Cutting planes from counting electrons and coupling spins: 6 electrons in 6 orbitals of the molecule C=C=CN with its C1–C2 bond stretched to 3.25 Å

The molecule C₃H₅N (SMILES C=C=CN, with its heavy atoms numbered from the left), with its C1–C2 bond stretched from 1.30 to 3.25 Å. Bond lengths in Å: C2–C3 1.30. We keep 6 electrons in 6 atom-centred combinations of RHF/cc-pVDZ orbitals, and freeze the other 24. They are 1 = sp(C2), 2 = p(C2), 3 = p(C3), 4 = p(C1), 5 = p′(C2), 6 = p′(C1).

H = Σ h_pq E_pq + ½ Σ (pq|rs)(E_pq E_rs − δ_qr E_ps), where E_pq = a_p†a_q + b_p†b_q, and a and b annihilate up and down electrons. Our bounds are for this finite model, defined by these rounded integrals, with h_pq = h_qp, (pq|rs) = (qp|rs) = (rs|pq) and all others zero. All energies are in millihartree.
h11 = −2268, h22 = −2017, h33 = −1477, h44 = −1454, h55 = −2021, h66 = −1578, h14 = −1, h15 = −2, h16 = −19, h23 = −160, h25 = −3, h26 = −1, h35 = 1, h45 = 2, h46 = −1, h56 = 1
(11|11) = 638, (11|22) = 538, (11|33) = 283, (11|44) = 182, (11|55) = 556, (11|66) = 210, (22|22) = 594, (22|33) = 343, (22|44) = 155, (22|55) = 544, (22|66) = 174, (33|33) = 616, (33|44) = 114, (33|55) = 336, (33|66) = 123, (44|44) = 532, (44|55) = 157, (44|66) = 517, (55|55) = 618, (55|66) = 177, (66|66) = 642
(12|12) = 80, (13|13) = 3, (15|15) = 88, (16|16) = 1, (23|23) = 7, (25|25) = 31, (35|35) = 2, (46|46) = 32
(11|15) = −1, (11|16) = −4, (11|23) = −13, (11|25) = 2, (11|35) = −1, (11|45) = −2, (11|46) = 1, (22|16) = −4, (22|23) = −3, (22|25) = 2, (22|35) = −1, (22|45) = −3, (33|15) = 2, (33|16) = −1, (33|23) = −8, (33|45) = −2, (44|16) = −9, (44|23) = −1, (44|45) = −1, (55|15) = 2, (55|16) = −4, (55|23) = −6, (55|25) = 2, (55|35) = −1, (55|45) = −4, (66|12) = 1, (66|15) = −1, (66|16) = −11, (66|23) = −1, (66|45) = −1
(12|13) = −10, (12|25) = 1, (12|36) = 1, (14|46) = −1, (15|23) = 1, (15|46) = 2, (25|35) = −1

How far can a lower bound on the energy E of the lowest singlet be raised by linear inequalities that can be derived by hand, with no new matrix conditions? The variational 2-RDM (two-electron reduced density matrix) lower bound, or bootstrap, is a semidefinite program. Its unknowns are the one- and two-body moments (expectation values), and it minimizes ⟨H⟩ under conditions that the true state meets. The moments that it finds, the minimizer, need not be those of any state. They can be taken real, and averaged over spin rotations. We start with the sum rules ⟨N⟩ = 6, ⟨E_pq N⟩ = 6⟨E_pq⟩ and ⟨S²⟩ = 0, and with ⟨O†O⟩ ≥ 0 for every O that removes two electrons (the P condition), adds two (Q) or moves one (G). At each step we try several further conditions, and keep the cheapest that gains at least two thirds as much as the best.

For orbital 1, say, n1 = E11, q1 = n1 − 1, S1 is its spin, and s1 and d1 project on single and double occupation. A configuration lists the number of electrons in each orbital. The upper bound comes from a trial state, here the lowest singlet eigenvector, at −6896.792. Its main configurations, with their weights rounded down, are 211101 45.2%, 211200 14.6%, 220101 12.1%, 202101 10.5%, 220200 4.1%, 211002 3.9%. Numbers are computed in floating point unless they are called proved. Proved bounds are rounded outwards. Unproved energies and gains can be off by 1 in their last digit, as we round them so that they add up. Working uses the printed numbers, an expectation value given without working uses the unrounded moments, and a 0 may be a small number rounded.

Step 1. P, Q and G give −6906.334, which leaves a gap of 9.542. We show a few of the moments, rounded, in units of 10⁻⁴. We mostly pick ones that differ a lot from the trial state's, or that a test below depends on.
moment | meaning | trial state | minimizer
q3n5 | excess electrons in p(C3) times electrons in p′(C2) | −31 | −207
S2·S5 | spin correlation of p(C2) and p′(C2) | 2 | 331
S4·S5 | spin correlation of p(C1) and p′(C2) | −19 | −1182
S4·S6 | spin correlation of p(C1) and p′(C1) | −5232 | −2267
S5·S6 | spin correlation of p′(C2) and p′(C1) | −9 | −515
E61 | an electron from sp(C2) to p′(C1) | 1141 | 2123
E64² | a pair from p(C1) to p′(C1) | −2350 | −3415
Against the trial state, the minimizer changes the terms of H that move no electrons by −8.05. Among the others, it saves most on moving an electron from sp(C2) to p′(C1) (−8.40), then a pair from p(C1) to p′(C1) (−3.41).

To find the numbered tests, we scan thousands of simple inequalities at the minimizer, and pick a few that it breaks, favouring short ones with a large estimated gain.

(1) An odd number of electrons in p(C2), p(C3) and p′(C2) leaves a net spin. With Y = q2 + q3 + n5 − 1 and T = S2 + S3 − S5, Y + 2Tz is odd, so its square is at least 1, and averaging over rotations gives 3Y² + 4T² ≥ 3.
⟨Y²⟩ = ⟨3 − 2 q2 − 2 q3 − n5 − s2 − s3 + 2 d5 + 2 q2q3 + 2 q2n5 + 2 q3n5⟩ = 30000 − 2(133) − 2(−240) − 1950 − 6930 − 6946 + 2(274) + 2(−3018) + 2(−75) + 2(−207) = 8336
⟨T²⟩ = ⟨¾ s2 + ¾ s3 + ¾ s5 + 2 S2·S3 − 2 S2·S5 − 2 S3·S5⟩ = ¾(6930) + ¾(6946) + ¾(1403) + 2(−5019) − 2(331) − 2(87) ≈ 585
⟨3Y² + 4T² − 3⟩ = 3(8336) + 4(585) − 30000 = −2652, which is impossible. The trial state gives 12.

(2) The spin of p′(C2) can't pair fully with p(C1) and p′(C1) at once. They have spin j ≤ 1, and its product with a spin ½ is at least −(j + 1)/2. So S5·(S4 + S6) ≥ −s5.
⟨s5 + S4·S5 + S5·S6⟩ = 1403 + (−1182) + (−515) = −294, which is impossible. The trial state gives 5.7.

(3) W = 3 S4·S5 + 2 S5·S6 vanishes unless p′(C2) has an unpaired electron. If only orbital 4 has one too, W ≥ −9/4, and if only 6 has, W ≥ −3/2. If both have, W is 5/4 in the quartet and −5/4 ± ½√7 in the doublets. So, rounding down, W ≥ −(21/8) s5.
⟨(21/8) s5 + 3 S4·S5 + 2 S5·S6⟩ = (21/8)(1403) + 3(−1182) + 2(−515) ≈ −893, which is impossible. The trial state gives 13.6.

A condition's cost is its number of Lagrange multipliers: one for an equation or inequality, and r(r + 1)/2 for each spin block with r rows, which makes 2034 for P, Q and G. Its gain is the rise in the bound when we add it and solve again.
condition | cost | gain
(1) alone | 1 | 0.707
(2) alone | 1 | 0.796
(3) alone | 1 | 0.608
(1) for every choice of orbitals | 60 | 0.824
(2) for every choice of orbitals | 60 | 1.592
(3) for every choice of orbitals | 120 | 1.507
We keep (2) for every choice of orbitals, and the gap falls to 7.950.

Step 2.
moment | meaning | trial state | minimizer
S1·S2 | spin correlation of sp(C2) and p(C2) | 7 | 274
S1·S6 | spin correlation of sp(C2) and p′(C1) | −52 | −731
S4·S5 | spin correlation of p(C1) and p′(C2) | −19 | −1068
S4·S6 | spin correlation of p(C1) and p′(C1) | −5232 | −2494
E61 | an electron from sp(C2) to p′(C1) | 1141 | 2233

(4) The spin of p(C2) can couple to sp(C2) only while that holds one electron, and S1·S2 is −¾ in a singlet and ¼ in a triplet. So S1·S2 ≤ ¼ s1.
⟨¼ s1 − S1·S2⟩ = ¼(939) − 274 ≈ −39, which is impossible. The trial state gives 27.1. Mixing in 39/66.1 ≈ 59% of the trial state would repair it, so alone it can close at most that much of the gap.

(5) An odd number of electrons in p(C1), p′(C2) and p′(C1) leaves a net spin. With Y = q4 − n5 + q6 + 1 and T = 2 S1 + S4 + S5 + S6, Y + 2Tz is odd, so 3Y² + 4T² ≥ 3.
⟨Y²⟩ = ⟨3 + 2 q4 − n5 + 2 q6 − s4 + 2 d5 − s6 − 2 q4n5 + 2 q4q6 − 2 n5q6⟩ = 30000 + 2(2596) − 1986 + 2(−2897) − 5360 + 2(259) − 5113 − 2(61) + 2(−4602) − 2(−55) = 8241
⟨T²⟩ = ⟨3 s1 + ¾ s4 + ¾ s5 + ¾ s6 + 4 S1·S4 + 4 S1·S5 + 4 S1·S6 + 2 S4·S5 + 2 S4·S6 + 2 S5·S6⟩ = 3(939) + ¾(5360) + ¾(1469) + ¾(5113) + 4(−208) + 4(168) + 4(−731) + 2(−1068) + 2(−2494) + 2(−400) = 765.5
⟨3Y² + 4T² − 3⟩ = 3(8241) + 4(765.5) − 30000 = −2215, which is impossible. The trial state gives 1363. So alone it can close at most 2215/3578 ≈ 62% of the gap.

(6) W = 3 S1·S6 − 5 S1·S2 vanishes unless sp(C2) has an unpaired electron. If only orbital 6 has one too, W ≥ −9/4, and if only 2 has, W ≥ −5/4. If both have, W is −½ in the quartet and −3 or 4 in the doublets. So W ≥ −3 s1.
⟨3 s1 + 3 S1·S6 − 5 S1·S2⟩ = 3(939) + 3(−731) − 5(274) = −746, which is impossible. The trial state gives 215. So alone it can close at most 746/961 ≈ 78% of the gap.

condition | cost | gain
(4) alone | 1 | 0.077
(5) alone | 1 | 0.295
(6) alone | 1 | 0.447
(4) for every choice of orbitals | 30 | 0.077
(1) for every choice of orbitals | 60 | 0.551
(6) for every choice of orbitals | 120 | 0.449
(3) for every choice of orbitals | 120 | 0.233
The last addition has cut the gain of (3) for every choice of orbitals from 1.507 to 0.233. We keep (6) alone, and the gap falls to 7.503.

Step 3.
moment | meaning | trial state | minimizer
q4q6 | excess electrons in p(C1) times excess electrons in p′(C1) | −2874 | −4214
S4·S5 | spin correlation of p(C1) and p′(C2) | −19 | −943
S4·S6 | spin correlation of p(C1) and p′(C1) | −5232 | −2853
E61 | an electron from sp(C2) to p′(C1) | 1141 | 2074
E64² | a pair from p(C1) to p′(C1) | −2350 | −3349

(7) An odd number of electrons in p(C1), p′(C2) and p′(C1) leaves a net spin. With Y = q4 − n5 + q6 + 1 and T = S4 + S5 + S6, Y + 2Tz is odd, so 3Y² + 4T² ≥ 3.
⟨Y²⟩ = ⟨3 + 2 q4 − n5 + 2 q6 − s4 + 2 d5 − s6 − 2 q4n5 + 2 q4q6 − 2 n5q6⟩ = 30000 + 2(2336) − 1927 + 2(−2643) − 5767 + 2(254) − 5505 − 2(−75) + 2(−4214) − 2(92) = 8233
⟨T²⟩ = ⟨¾ s4 + ¾ s5 + ¾ s6 + 2 S4·S5 + 2 S4·S6 + 2 S5·S6⟩ = ¾(5767) + ¾(1420) + ¾(5505) + 2(−943) + 2(−2853) + 2(−477) = 973
⟨3Y² + 4T² − 3⟩ = 3(8233) + 4(973) − 30000 = −1409, which is impossible. The trial state gives 1348. So alone it can close at most 1409/2757 ≈ 51% of the gap.

A triangle inequality says that the probabilities of an occupation pattern on three spin orbitals and of its opposite have a nonnegative sum.
condition | cost | gain
(7) alone | 1 | 0.118
(5) alone | 1 | 0.343
(7) for every choice of orbitals | 60 | 0.682
(1) for every choice of orbitals | 60 | 0.627
all triangle inequalities | 440 | 1.038
We keep all triangle inequalities, and the gap falls to 6.465.

One more scan finds no promising inequality that differs much from the earlier tests, so we stop.

Erdahl's T1 condition is ⟨O†O + OO†⟩ ≥ 0 for any sum O of products of three annihilators. The three-body terms cancel. T2 is like T1, but for products of a creator followed by two annihilators. T2′ extends T2 by letting each of its two squares add its own single annihilators, on any of the same orbitals, to O.
These three additions cost 501, and close 32% of the gap. Leaving out each addition in turn would lose 0.076, 0.451 and 1.038. For comparison, P, Q and G would leave 1.139 with all of T1 at a cost of 2695, or 0.333 with all of T2′ at a cost of 30201. On top of all of T2′, our inequalities would add next to nothing.

For the conditions that we kept, the Lagrange multipliers write H as a constant plus terms with nonnegative expectation values (a sum-of-squares certificate, too long to print). Rounding them and the trial state, checking in exact arithmetic and rounding the result outwards proves −6903.258 ≤ E ≤ −6896.791.
Evaluating the certificate in the trial state shows where the remaining gap is, rounded so as to add up: 1.047 in P, 1.362 in Q, 3.584 in G, 0.075 in (2) for every choice of orbitals, 0.174 in (6) and 0.223 in all triangle inequalities.